Pairing of 18 active spin-½ fermions in an evenly spaced ladder of 6-fold levels: quasi-spin bounds

The model keeps six levels at ε = 0, 1, 2, 3, 4, 5 (in model units), with room for 3, 3, 3, 3, 3, 3 time-reversed pairs. Of the 18 spin-½ fermions, one in level 1 and one in level 6 stay unpaired (seniority 2), and their fixed energy 5 is left out. With p_j pairs in level j, and S₊ = Σ S_j₊ creating a pair in any state,
H = 2 p₂ + 4 p₃ + 6 p₄ + 8 p₅ + 10 p₆ − G S₊S₋, G = 1.5.
Bound the lowest energy E in this sector.

Bounds are rounded outwards (lower ones down, upper ones up), and the terms that go into them to the safe side. Gaps come from the printed numbers, unless stated otherwise.

Blocking leaves Ω = 2, 3, 3, 3, 3, 2 places for 8 pairs. The levels are quasi-spins 1, 3/2, 3/2, 3/2, 3/2, 1, with S_j₊S_j₋ = p_j(Ω_j − p_j + 1). The Fermi sea p = (2, 3, 3, 0, 0, 0) gives E ≤ 18 − 1.5·(2·1 + 3·1 + 3·1) = 6. The total quasi-spin is ≤ 8, so its Casimir gives S₊S₋ ≤ 8·9 = 72 and E ≥ 18 − 1.5·72 = −90. The state φ that attains 72 fills each level to 1/2, and has energy (1/2)·80 − 108 ≤ −68.0.

Pair vibrations (RPA). Close the lowest three levels, with eight pairs and energy 18. Let b = S_j₋/√Ω_j above and S_j₊/√Ω_j below. Then b†b is at most the number of excitations and [b, b†] ≤ 1, so Bogoliubov's sum of squares for true bosons, if stable, still bounds H from below. Give the bosons the coupling 0.11, and bound the other 1.39 of G by the Casimir. The modes solve
2/z + 3/(z − 2) + 3/(z − 4) + 3/(6 − z) + 3/(8 − z) + 2/(10 − z) = 1/0.11.
At z = 4.79 the left side is at most 0.4176 + 1.0753 + 3.7975 + 2.4794 + 0.9346 + 0.3839 < 1/0.11, so this chemical potential is stable, and the roots below that are ≤ 0.2, 2.36 and 4.79. Their shifts from the closed levels give the zero-point energy, so E ≥ 18 − (0.2 − 0) − (2.36 − 2) − (4.79 − 4) − 1.39·72 ≥ −83.5.

Schur complement. The state φ draws 8 of 16 places without replacement, so its energy variance is (8·8/15)·[560/16 − (80/16)²] ≤ 42.67. Orthogonal to φ the quasi-spin is ≤ 7, so S₊S₋ ≤ 7·8 and H ≥ 18 − 1.5·56 = −66. The lower root of (−68 − E)(−66 − E) = 42.67 gives E ≥ −73.61.

Two-level pieces. Write H as a sum of five pieces, each with one step of the spectrum and a share of G, so that E is at least the sum of their minima. With q pairs above level k, a piece is tridiagonal in q, for two quasi-spins that Perron–Frobenius makes maximal.
k | piece | quasi-spins | q | lowest ≥
1 | 2 q − 0.225 S₊S₋ | 1, 7 | 6 to 8 | −2.70
2 | 2 q − 0.345 S₊S₋ | 5/2, 11/2 | 3 to 8 | −14.51
3 | 2 q − 0.36 S₊S₋ | 4, 4 | 0 to 8 | −18.67
4 | 2 q − 0.345 S₊S₋ | 11/2, 5/2 | 0 to 5 | −20.51
5 | 2 q − 0.225 S₊S₋ | 7, 1 | 0 to 2 | −14.70
Piece 1 has diagonal (−0.6, 0.95, 3.4) and off-diagonal −0.225·(√112, √112). Shifted by 2.70, its pivots are 2.10, 0.950, 0.13 > 0.
Piece 2 has diagonal (−5.04, −5.8, −5.18, −3.18, 0.2, 4.96) and off-diagonal −0.345·(√160, √280, 18, √280, √160). Shifted by 14.51, its pivots are 9.47, 6.70, 4.36, 2.48, 1.24, 4.2 > 0.
Piece 5 has diagonal (−12.6, −11.05, −8.6) and off-diagonal −0.225·(√112, √112). Shifted by 14.70, its pivots are 2.10, 0.950, 0.13 > 0.
Summing all five, E ≥ −71.09.

Barta. No off-diagonal element of H is positive, so E is at least the least local energy Hψ/ψ of any ψ > 0. With the amplitude Π x_j^p_j on each placement of the 8 pairs, Hψ/ψ = Σ 2ε_j p_j − G[8 + (Σ p_j/x_j)(Σ (Ω_j − p_j) x_j)]. For x = 1, 0.937, 0.863, 0.788, 0.726, 0.68, the five lowest of the 354 fillings p and the highest are
(2, 3, 3, 0, 0, 0): 18 − 1.5·(8 + 8.678·5.902) ≥ −70.83
(2, 3, 0, 3, 0, 0): 24 − 1.5·(8 + 9.009·6.127) ≥ −70.80
(2, 3, 2, 1, 0, 0): 20 − 1.5·(8 + 8.789·5.977) ≥ −70.80
(2, 0, 0, 3, 3, 0): 42 − 1.5·(8 + 9.9394·6.76) ≥ −70.79
(2, 3, 1, 2, 0, 0): 22 − 1.5·(8 + 8.899·6.052) ≥ −70.79
(0, 3, 3, 0, 0, 2): 38 − 1.5·(8 + 9.6192·6.542) ≥ −68.40
So E ≥ −70.83.

The projected BCS state (S₁₊ + 0.92 S₂₊ + 0.85 S₃₊ + 0.78 S₄₊ + 0.72 S₅₊ + 0.66 S₆₊)⁸|blocked⟩/8! has a squared norm of about 549, the t⁸ coefficient of (1 + t)² (1 + 0.8464 t)³ (1 + 0.7225 t)³ (1 + 0.6084 t)³ (1 + 0.5184 t)³ (1 + 0.4356 t)². It has ⟨p⟩ ≈ 1.22, 1.70, 1.57, 1.43, 1.31, 0.780 and, from unrounded values, Σ 2ε_j⟨p_j⟩ ≤ 36.5108 and ⟨S₊S₋⟩ ≥ 70.853, so E ≤ 36.5108 − 1.5·70.853 ≤ −69.768. Barta's least and greatest local energies Hψ/ψ for a converged ψ > 0 (354 components, 30 ms) give −69.770 ≤ E ≤ −69.769, with ⟨p⟩ ≈ 1.22, 1.70, 1.57, 1.43, 1.30, 0.781. That upper bound is a gain of 75.769 on the sea, of which this projected state misses 0.0013%.

The column G = 1.5 gives the gap from each lower bound above to −69.769, as a share of that gain. The other two use their own gains, and retuned, unrounded bounds.
method | G = 0.375 | G = 1.5 | G = 6 | time
Casimir | 177% | 27% | 5.9% | <1 ms
bosons | 100% | 18% | 4.1% | 0.2 s
Schur | 135% | 5.1% | 0.035% | <1 ms
two-level pieces | 34% | 1.7% | 0.091% | 90 ms
Barta | 27% | 1.4% | 0.078% | 40 ms